Two proposed lower bounds for three attracting masses, 2, 5 and 5

In the 3D continuum (ħ = 1), three particles with masses 2, 5 and 5 have
H = p₁²/4 + p₂²/10 + p₃²/10 − 5/r₁₂ − 3/r₁₃ − 3/r₂₃.
E is the bottom of the spectrum at zero total momentum, with no exchange symmetry imposed.
Test these claims.
(a) Replace each −g/r by its tangent in r², −3g/(2d) + gr²/(2d³), with g/d³ = 20mᵢmⱼ. All six modes then have frequency √240, so E ≥ 3√240 − 1.5·(5000^(1/3) + 1800^(1/3) + 4500^(1/3)).
(b) The local energy of exp(−50r₁₂/7 − 30r₁₃/7 − 15r₂₃/2) is −995/28 − (750/49)·cos θ₁ − (75/7)·cos θ₂ − (45/7)·cos θ₃, with θᵢ the angle at i. A triangle's cosines sum to at most 3/2, at 60°, so E ≥ −995/28 − (750/49 + 75/7 + 45/7)/2.

Final and intermediate bounds are rounded outwards (lower ones down, upper ones up) unless marked otherwise, with their coefficients rounded in the safe direction. The gap comes from the printed bounds.

1. A trial state. Any state's mean energy bounds E from above. Put r₁₂ = x + y, r₁₃ = x + z, r₂₃ = y + z, with volume r₁₂r₁₃r₂₃ dx dy dz. For the weight exp(−αx − βy − γz), let Π = αβγ. In units of 1/Π³, the overlap (the integral of 1) is 2(α + β + γ)(αβ + αγ + βγ) − 4Π, and the integral of 1/r₁₂ is 2α²β² + (α + β + γ)Π. By parts, ψ = e^(−F) has ⟨p²⟩ = ⟨∇²F⟩/2. Take ψ = exp(−3r₁₂/2 − r₁₃ − 2r₂₃).
ψ² has (α, β, γ) = (5, 7, 6), Π = 210 and overlap 2·18·107 − 4·210 = 3012. 1/r₁₂ gives 2·35² + 3780 = 6230, 1/r₁₃ gives 2·30² + 3780 = 5580 and 1/r₂₃ gives 2·42² + 3780 = 7308.
Then p₁² gives (3/2)·6230 + 5580 = 14925, p₂² gives (3/2)·6230 + 2·7308 = 23961 and p₃² gives 5580 + 2·7308 = 20196. The kinetic energy is (1/4)·14925 + 0.1·23961 + 0.1·20196 = 8146.95 and the net attraction is 5·6230 + 3·5580 + 3·7308 = 69814.
Multiplying the exponents by λ gives ⟨H⟩ ≤ 2.7049λ² − 23.178λ. At λ ≈ 4.284, E ≤ −23.178²/(4·2.7049) ≤ −49.65.

2. A bound that holds. Each of these momenta is conjugate to its pair's separation, and is squared using p₁ + p₂ + p₃ = 0:
k₁₂ = 2p₁/3 − p₂/3, k₁₂² = 2p₁²/3 + p₂²/3 − 2p₃²/9
k₁₃ = 0.6p₁ − 0.4p₃, k₁₃² = 0.6p₁² − 0.24p₂² + 0.4p₃²
k₂₃ = p₂/3 − 2p₃/3, k₂₃² = −2p₁²/9 + p₂²/3 + 2p₃²/3
The kinetic energy is at least 0.275k₁₂² + 65k₁₃²/396 + 63k₂₃²/440, term by term:
p₁²: (2/3)·0.275 + 0.6·(65/396) − (2/9)(63/440) = 1/4
p₂²: (1/3)·0.275 − 0.24·(65/396) + (1/3)(63/440) = 0.1
p₃²: −(2/9)·0.275 + 0.4·(65/396) + (2/3)(63/440) = 0.1
As ak² − g/r ≥ −g²/(4a), E ≥ −(25/0.275 + 9/(65/396) + 9/(63/440))/4 ≥ −52.15.

3. The claims.
(a) comes to −22.19 (rounded down), and is false: the trial state lies at least 27.46 below it. −1/r is concave in r², so its tangents lie above it, and the number is an upper bound.
(b) comes to about −51.76, which the bounds here don't decide. The argument fails. With unequal weights the equilateral triangle isn't the worst: the cosine terms reach ((750/49)·(75/7)/(45/7) + (750/49)·(45/7)/(75/7) + (75/7)·(45/7)/(750/49))/2 ≈ 19.60, not 16.22.

Result: −52.15 ≤ E ≤ −49.65. The gap is 5.0% of the trial state's total binding, 49.65.